Bounds on the charge dispersion of a superconducting island with Josephson energy −25 cos φ − 8 cos 3φ + 12 cos 6φ

A superconducting island has H = 4(n − g)² + V in units of its charging energy e²/2C, with V = −25 cos φ − 8 cos 3φ + 12 cos 6φ. The phase φ has period 2π, and n = −i d/dφ counts Cooper pairs, with no cut-off. The offset charge is g. Bound the charge dispersion, Δ, which is the ground energy at g = ½ minus that at g = 0.

Bounds, including derived ones, are rounded outwards (lower ones down, upper ones up). The relative width of Δ's interval comes from the printed numbers.

Gauging g away makes ψ periodic at g = 0 and antiperiodic at g = ½. Let E₀ be the lowest periodic level, and E₊ and E₋ the lowest even and odd antiperiodic ones, so that Δ = min(E₊, E₋) − E₀. In z = cos φ, V = 384z⁶ − 576z⁴ − 32z³ + 216z² − z − 12. Each of these states has the sign of a known function G, so μₜ = ∫zᵗ Gψ dφ are moments of a positive measure (Handy and Bessis). Write (H − E)Gh = GR, with primes for d/dz. Then ∫GRψ = 0 for h = zᵗ is their recursion, and their Hankel minors are nonnegative.
For E₀, with G = 1 and μ₀ = 1:
  R = (4z² − 4)h″ + 4zh′ + (384z⁶ − 576z⁴ − 32z³ + 216z² − z − 12 − E)h
  384μₜ₊₆ − 576μₜ₊₄ − 32μₜ₊₃ + 216μₜ₊₂ − μₜ₊₁ + [4(t² − 3) − E]μₜ − 4t(t − 1)μₜ₋₂ = 0
  μ₆ = (12 + E + μ₁ − 216μ₂ + 32μ₃ + 576μ₄)/384
  μ₇ = (8μ₁ + Eμ₁ + μ₂ − 216μ₃ + 32μ₄ + 576μ₅)/384
  μ₈ = (52 + 3E + 3μ₁ − 656μ₂ + 2Eμ₂ + 98μ₃ + 1296μ₄ + 64μ₅)/768
  μ₄μ₆ − μ₅² = (12μ₄ + Eμ₄ + μ₁μ₄ − 216μ₂μ₄ + 32μ₃μ₄ + 576μ₄² − 384μ₅²)/384 ≥ 0
For E₊, with G = cos(φ/2) and μ₀ = 1:
  R = (4z² − 4)h″ + (8z − 4)h′ + (384z⁶ − 576z⁴ − 32z³ + 216z² − z − 11 − E)h
  384μₜ₊₆ − 576μₜ₊₄ − 32μₜ₊₃ + 216μₜ₊₂ − μₜ₊₁ + [(4t² + 4t − 11) − E]μₜ − 4tμₜ₋₁ − 4t(t − 1)μₜ₋₂ = 0
  μ₆ = (11 + E + μ₁ − 216μ₂ + 32μ₃ + 576μ₄)/384
  μ₇ = (4 + 3μ₁ + Eμ₁ + μ₂ − 216μ₃ + 32μ₄ + 576μ₅)/384
  μ₈ = (49 + 3E + 19μ₁ − 674μ₂ + 2Eμ₂ + 98μ₃ + 1296μ₄ + 64μ₅)/768
  μ₄μ₆ − μ₅² = (11μ₄ + Eμ₄ + μ₁μ₄ − 216μ₂μ₄ + 32μ₃μ₄ + 576μ₄² − 384μ₅²)/384 ≥ 0
For E₋, with G = sin(φ/2) and μ₀ = 1:
  R = (4z² − 4)h″ + (8z + 4)h′ + (384z⁶ − 576z⁴ − 32z³ + 216z² − z − 11 − E)h
  384μₜ₊₆ − 576μₜ₊₄ − 32μₜ₊₃ + 216μₜ₊₂ − μₜ₊₁ + [(4t² + 4t − 11) − E]μₜ + 4tμₜ₋₁ − 4t(t − 1)μₜ₋₂ = 0
  μ₆ = (11 + E + μ₁ − 216μ₂ + 32μ₃ + 576μ₄)/384
  μ₇ = (−4 + 3μ₁ + Eμ₁ + μ₂ − 216μ₃ + 32μ₄ + 576μ₅)/384
  μ₈ = (49 + 3E − 13μ₁ − 674μ₂ + 2Eμ₂ + 98μ₃ + 1296μ₄ + 64μ₅)/768
  μ₄μ₆ − μ₅² = (11μ₄ + Eμ₄ + μ₁μ₄ − 216μ₂μ₄ + 32μ₃μ₄ + 576μ₄² − 384μ₅²)/384 ≥ 0

An h with R > 0 contradicts this, and so excludes E. For G = 1 and E = −20.4,
  h = z⁸ − z⁶ − 0.5z⁵ + 0.3z⁴ − 0.116z³ − 0.1z² − 0.216z + 0.004
  h′ = 8z⁷ − 6z⁵ − 2.5z⁴ + 1.2z³ − 0.348z² − 0.2z − 0.216
  h″ = 56z⁶ − 30z⁴ − 10z³ + 3.6z² − 0.696z − 0.2
  R = 384z¹⁴ − 960z¹² − 224z¹¹ + 907.2z¹⁰ + 274.456z⁹ − 146.8z⁸ − 132.728z⁷ − 248.252z⁶ + 48.06z⁵ + 124.844z⁴ − 11.8344z³ − 15.76z² + 0.1016z + 0.8336
R is positive for −1 < z < 1, with minimum 0.0066 at z ≈ 0.981. Here h changes sign at z ≈ 0.0184. Kept only where h < 0, so that hR < 0, the test function is a trial state of energy below E, so E₀ < −20.4.
For G = cos(φ/2) and E = −24,
  h = −z⁶ − 3z⁵ + 6z⁴ − 0.5z³ − 0.8z² − 0.5z + 0.77
  h′ = −6z⁵ − 15z⁴ + 24z³ − 1.5z² − 1.6z − 0.5
  h″ = −30z⁴ − 60z³ + 72z² − 3z − 1.6
  R = −384z¹² − 1152z¹¹ + 2880z¹⁰ + 1568z⁹ − 3883.2z⁸ − 743z⁷ + 1890.48z⁶ − 175.4z⁵ + 138.18z⁴ − 18.34z³ − 144.78z² + 7.13z + 18.41
R is positive for −1 < z < 1, with minimum 0.053 at z ≈ 0.942. As h > 0 too, the local energy E + R/h exceeds E, and E₊ > −24 (Barta).
The table has the best bounds found as more moments are used, each with an exactly checked h. Diagonalization guides the search for E.

moments up to | E₀ | E₊ | E₋ | Δ | seconds
z⁶ | [−35.2, 45.4] | [−34.3, 46.3] | [−34.3, 46.3] | ≤ 81.5 | 0.09
z⁸ | [−31.2, −3.2] | [−30.7, −10.2] | [−20.9, 14.8] | ≤ 21 | 0.09
z¹⁰ | [−30.0, −11.3] | [−28.4, −11.8] | [−9.8, 9.0] | ≤ 18.2 | 0.1
z¹² | [−23.5, −15.2] | [−22.9, −18.4] | [−8.0, 6.2] | ≤ 5.1 | 0.1
z¹⁶ | [−21.25, −20.65] | [−21.19, −20.70] | [−4.22, −3.67] | ≤ 0.55 | 0.2
z²⁰ | [−20.959, −20.947] | [−20.9558, −20.9494] | [−3.973, −3.909] | ≤ 0.0096 | 0.3
z²⁴ | [−20.9534, −20.9521] | [−20.95308, −20.95236] | [−3.9390, −3.9370] | ≤ 0.00104 | 0.4
z²⁸ | [−20.952765, −20.952742] | [−20.952715, −20.952697] | [−3.938102, −3.938073] | [0.000027, 0.000068] | 0.7
z³² | [−20.95275322, −20.95275294] | [−20.952705954, −20.952705861] | [−3.9380884, −3.9380871] | [0.000046986, 0.000047359] | 1
z⁴⁰ | [−20.9527530814, −20.9527530811] | [−20.9527059095, −20.9527059087] | [−3.9380877285, −3.9380877281] | [0.0000471716, 0.0000471727] | 1

The last interval for Δ has a width of 2.3×10⁻⁵ times its midpoint. At g = ½ the ground state is even about φ = 0 in this gauge, and the first excitation energy lies in [17.0146181802, 17.0146181814].

The same method gives Δ as the capacitance is scaled, with V and the unit of energy kept. The factors 2 and 3 were not tried, as diagonalization gives too small a Δ there.

factor | Δ
0.5 | [0.0056258, 0.0056338]
1 | [0.0000471716, 0.0000471727]